A band-filling lower bound for the Kondo lattice model on the triangular lattice at n = 1

Spin-½ electrons move on an infinite two-dimensional lattice. Each site i also has a localized spin ½, labelled i′. The bond vectors, in the lattice basis, are (1,0), (0,1), (1,1). Each site has six bonds.

  H = −Σ_bonds t T_ij + Σ_sites J_K S_i·S_i′,

with T_ij = Σ_σ (c†_iσ c_jσ + h.c.), n_i = n_i↑ + n_i↓ and S_i the spin at i. Here t = 1 and J_K = 1.5. There is n = 1 electron per site, and e is the ground-state energy per site. How well does Pauli's principle for composite fermions bound e?

Bounds are rounded outwards (lower ones down, upper ones up), and a tiny safety margin can shift even round values. Gaps and percentages come from the printed numbers.

All sites are equivalent, so a ground state averaged over lattice symmetries and spin rotations has ⟨n_iσ⟩ = 1/2. Let F_i = (S_i′·σ)c_i, with σ the Pauli matrices, and y = S_i·S_i′. Summed over spin, c†F = 2y and F†F = (3/4)n_i − 2y. The mean anticommutators are 1 for c and 3/4 − 2⟨y⟩ for F, with no cross term, and ⟨y⟩ ≥ −3/4 makes the latter at most 9/4. For any μ and λ, H − (μ − 3λ/4)N is a quadratic form in (c, F), and each level ε of the hopping matrix gives it the block [[ε − μ, 0.375 + λ/2], [0.375 + λ/2, λ]]. Since 0 ≤ A†A ≤ {A, A†} for any sum A of these operators, the matching block of occupations lies between 0 and diag(1, 9/4). Its least energy f is the sum of the negative eigenvalues of that diagonal matrix times the form's block. They solve E² − τE + D = 0, with τ the product's trace and D its determinant. With both spins,
  e ≥ μ − 0.75λ + 2 avg f(ε),
where avg is the mean over the levels.

The band is ε = −2 cos k₁ − 2 cos k₂ − 2 cos(k₁ + k₂). Let w sum the products of t over the walks of j steps from the origin to each site. By j:
    1: 1 on (−1,−1), (−1,0), (0,−1), (0,1), (1,0), (1,1). Σw² = 6.
    2: 6 on (0,0); 2 on (−2,−1), (−1,−2), (−1,−1), (−1,0), (−1,1), (0,−1), (0,1), (1,−1), (1,0), (1,1), (1,2), (2,1); 1 on (−2,−2), (−2,0), (0,−2), (0,2), (2,0), (2,2). Σw² = 90.
    3: 15 on 6 sites; 12 on (0,0); 6 on 12 sites; 3 on 12 sites; 1 on 6 sites. Σw² = 2040.
    4: 90 on (0,0); 60 on 6 sites; 48 on 6 sites; 34 on 6 sites; 16 on 12 sites; 12 on 6 sites; 6 on 6 sites; 4 on 12 sites; 1 on 6 sites. Σw² = 54810.
    5: 360 on (0,0); 340 on 6 sites; 220 on 6 sites; 200 on 6 sites; 120 on 12 sites; 75 on 6 sites; 40 on 6 sites; 35 on 12 sites; 20 on 6 sites; 10 on 12 sites; 5 on 12 sites; 1 on 6 sites. Σw² = 1588356.
    6: 2040 on (0,0); 1680 on 6 sites; 1320 on 6 sites; 1095 on 6 sites; 690 on 12 sites; 530 on 6 sites; 330 on 6 sites; 270 on 12 sites; 156 on 6 sites; 90 on 12 sites; 66 on 12 sites; 30 on 6 sites; 20 on 6 sites; 15 on 12 sites; 6 on 12 sites; 1 on 6 sites. Σw² = 47977776.
The moment M_j = avg ε^j is (−1)^j w at the start, and M_2j = Σw². These and longer walks give M_1 = 0, M_2 = 6, M_3 = −12, M_4 = 90, M_5 = −360, M_6 = 2040, M_7 = −10080 and M_8 = 54810.

A site's |t| add up to 6, so x = ε/6 lies in [−1, 1], and any polynomial p(x) ≤ f there gives a bound. It suffices that p ≤ 0, p ≤ τ and p² − τp + D ≥ 0, which exact root isolation confirms. The mean of x^j is M_j/6^j.
  μ = −0.1, λ = 0.1: τ = ε + 0.325, D = 0.225ε − 2457/6400, p = −3.445x² + 3.059x − 0.68, and −0.175 + 2(−0.68 − 3.445 × 1/6) gives e ≥ −2.6834.
  μ = 0.6, λ = 0.1: τ = ε − 0.375, D = 0.225ε − 693/1280, p = −1.166x⁴ − 3.274x³ − 3.373x² + 4.388x − 1.008, and 0.525 + 2(−1.008 − 3.373 × 1/6 − 3.274 × (−1/18) − 1.166 × 5/72) gives e ≥ −2.4135.
  μ = 0.5, λ = 0.1: τ = ε − 0.275, D = 0.225ε − 3321/6400, p = 0.134x⁶ + 2.123x⁵ + 1.523x⁴ − 3.033x³ − 4.06x² + 4.224x − 0.913, and 0.425 + 2(−0.913 − 4.06 × 1/6 − 3.033 × (−1/18) + 1.523 × 5/72 + 2.123 × (−5/108) + 0.134 × 85/1944) gives e ≥ −2.3907.
For the last, with each entry rounded from its exact value:
ε | τ | D | roots | f | p
−6 | −6.275 | −1.869 | −6.560, 0.285 | −6.560 | −6.630
−4.5 | −4.775 | −1.531 | −5.077, 0.302 | −5.077 | −5.083
−3 | −3.275 | −1.194 | −3.606, 0.331 | −3.606 | −3.630
−1.5 | −1.775 | −0.856 | −2.170, 0.395 | −2.170 | −2.171
0 | −0.275 | −0.519 | −0.871, 0.596 | −0.871 | −0.913
1.5 | 1.225 | −0.181 | −0.134, 1.359 | −0.134 | −0.150
3 | 2.725 | 0.156 | 0.059, 2.666 | 0 | −0.032
4.5 | 4.225 | 0.494 | 0.120, 4.105 | 0 | −0.299
6 | 5.725 | 0.831 | 0.149, 5.576 | 0 | −0.002

Upper bounds come from trial states. Uncorrelated sites, filled at random so as to minimize just the on-site terms, have energy −1.125. A Fermi sea among frozen local spins (hardly any net spin) gives e ≤ −2.0080. Separate strips holding 11/15 of the bonds, in matrix-product states of bond dimension 50, give e ≤ −1.8735. A gap is the distance from a lower bound to −2.0080, relative to the energy −1.125 + 2.0080 = 0.8830 gained over the uncorrelated sites.

Higher degrees use longer walks:
highest degree allowed | μ | λ | lower bound | gap | seconds
2 | −0.1 | 0.1 | −2.6834 | 76% | 0.2
4 | 0.6 | 0.1 | −2.4135 | 46% | 0.2
6 | 0.5 | 0.1 | −2.3907 | 43% | 0.3
8 | 0.44 | 0.09 | −2.3638 | 40% | 0.3
12 | 0.46 | 0.08 | −2.3586 | 40% | 0.5
16 | 0.44 | 0.09 | −2.3555 | 39% | 0.7
24 | 0.44 | 0.1 | −2.3551 | 39% | 2

Bounding the two parts of H separately gives −1.9912 for the free band (at degree 24) and −1.125 for the on-site term, or −3.1162 together, a gap of 126%. The table's last row closes 69% of that. With λ = 0, which leaves out the identity for F†F, degree 24 gives −2.4012 in place of −2.3551.

Anderson's bound instead spreads one cell of H − μN over equivalent terms of an operator h on the sites 00 01 10 11, numbered from 1, and takes its lowest level over all particle numbers. Sites are named by position, so 10 is the site at (1,0). The best weights, at μ = 0.83, round to
  h = −2.25(T_12 + T_13 + T_24 + T_34)/4 − 0.75 T_14 + 1.43(S_1·S_1′ + S_4·S_4′)/2 + 0.07(S_2·S_2′ + S_3·S_3′)/2 − 0.79(n_1 + n_4)/2 − 0.04(n_2 + n_3)/2.
With 0, 1, 2, … electrons the lowest levels are about 0.00, −2.14, −3.767, −3.805, −3.815, −3.812, −3.39, −2.54, −1.66. The proved minimum gives e ≥ −3.8151 + 0.83 = −2.9851.
Below, n varies, and new upper bounds are from mean-field states.
n | separate parts | degree 24 | cluster | upper bound
1/4 | −1.4712 | −1.2721 | −1.6573 | −1.1941
1/2 | −2.4025 | −1.9878 | −3.0305 | −1.8497
3/4 | −2.9154 | −2.3097 | −3.1072 | −2.0894
1 | −3.1162 | −2.3551 | −2.9851 | −2.0080
The cluster never beats the degree-24 bound here.

Result: −2.3551 ≤ e ≤ −2.0080, a gap of 39%. The lower bound comes from band filling at degree 24, by a separate certificate that is not shown.